Hydrogen in a hard sphere with a square-planar field

In atomic units and without spin, H = ½p² − 1/r + 30(x⁴ − 6x²y² + y⁴) in the continuum ball r < 1, with ψ = 0 at its wall. Enclose E, the lowest level with L_z ≡ 2 mod 4, even parity in y and even parity in z. Levels are counted within that sector.

Bounds are rounded outwards (lower ones and floors down, upper ones up). Gaps come from the printed numbers.

Split off U = 30(x⁴ − 6x²y² + y⁴), which is at least −30 in the ball. The rest separates, and local energies bound its first levels:
level | orbital (m) | at least | with U = −30
1 | 3d (2) | 14.96 | −15.04
2 | 5g (2) | 32.03 | 2.03
3 | 4d (2) | 39.31 | 9.31
4 | 7i (2) | 53.91 | 23.91
5 | 7i (6) | 53.91 | 23.91
6 | 6g (2) | 66.75 | 36.75

Try f = r²(1 − r)Y(2, 2), where Y(ℓ, m) are normalized spherical harmonics with Condon–Shortley signs, taken real and going as cos mφ.
  (x⁴ − 6x²y² + y⁴)Y(2, 2) = r⁴[(8/21)Y(2, 2) − (16√3/231)Y(4, 2) + (4√10010/1001)Y(6, 6) + (0.017970)Y(6, 2)], and ⟨r⁴⟩ = 42/143.
With ⟨½p²⟩ = 18 and ⟨1/r⟩ = 3/2, E ≤ 18 − 1.5 + 480/143 ≤ 19.86, and the variance is 195.2. Temple's bound E ≥ ⟨H⟩ − variance/(ρ − ⟨H⟩) needs a floor ρ under level 2 but above ⟨H⟩, and 2.03 is too low.

To raise it, replace U by sU − 30(1 − s), so that every level rises with s. A floor ρ for one level then stays valid at larger s. There, each negative root of (H − ρ)v = μ(H − ρ)²v in a basis gives a floor ρ + 1/μ for one of the levels below (Lehmann). With 100 polynomials, and each s chosen beforehand from their Ritz values:
s | floor used | new floors, from level 1 | seconds, given the matrices
0.35 | 36.75 for level 6 | −3.72, 13.16, 20.56, 34.36, 35.19 | 0.004
0.75 | 34.36 for level 4 | 9.11, 25.79, 33.18 | 0.004
0.95 | 33.18 for level 3 | 15.47, 32.06 | 0.004
With ρ = 32.06 as the floor for level 2, the single function f gives E ≥ 19.857 − 195.2/12.20 ≥ 3. Three orthogonal functions, each normalized, do better:
function | row of H | row of H² | coefficient
r²(1 − r)Y(2, 2) | 19.8566, 8.9579, 4.2155 | 589.505, 1049.341, 427.668 | 30
r²(1 − r)(r − 7/10)Y(2, 2) | 8.9579, 49.6224, 4.0679 | 1049.341, 4346.531, 691.333 | −7
r⁶(1 − r)Y(6, 6) | 4.2155, 4.0679, 66.7857 | 427.668, 691.333, 7639.248 | −1
That mixture has ⟨H⟩ ≈ 16410.9259/950 ≈ 17.2747, ⟨H²⟩ ≈ 294469.129/950 ≈ 309.968 and variance 11.6, so 16.49 ≤ E ≤ 17.28.

Lehmann's lower bound is Temple's for the best mixture. Here it and Ritz's upper bound use polynomials in r, x, y and z that vanish at the wall, and Δ ≈ 16.6 is the distance to level 2.
degree | functions | Lehmann from 32.06 | Ritz | gap/Δ | seconds, given the matrices
3 | 1 | 3 | 20 | 1.0 | 0.003
4 | 2 | 16.42 | 17.37 | 0.057 | 0.003
5 | 4 | 16.52 | 17.34 | 0.049 | 0.003
6 | 6 | 16.76 | 17.30 | 0.033 | 0.003
7 | 10 | 16.82 | 17.14 | 0.019 | 0.003
9 | 20 | 17.051 | 17.067 | 9.6e-4 | 0.003
11 | 35 | 17.0560 | 17.0645 | 5.1e-4 | 0.004
13 | 56 | 17.063742 | 17.063823 | 4.9e-6 | 0.005
16 | 100 | 17.0638104 | 17.0638159 | 3.3e-7 | 0.007
The first floor, 2.03, is below E itself.

The best function has ⟨x⁴ − 6x²y² + y⁴⟩ ≈ 0.0576 (f has 0.112), and its largest weights are 0.99174 on Y(2, 2), 0.00647 on Y(6, 6), 0.00176 on Y(4, 2), 2.2e-5 on Y(10, 10) and 1.9e-6 on Y(8, 6) (uncertified).

Scaling the applied field:
factor | steps in s | level 2's floor before | after | lower | upper
0.1 | 1 | 29.03 | 32.22 | 15.2131 | 15.2132
0.3 | 1 | 23.03 | 32.58 | 15.6786 | 15.6787
0.7 | 2 | 11.03 | 33.21 | 16.5140 | 16.5141
1 | 3 | 2.03 | 32.06 | 17.0638 | 17.0639
1.3 | 5 | −6.97 | 33.98 | 17.5525 | 17.5527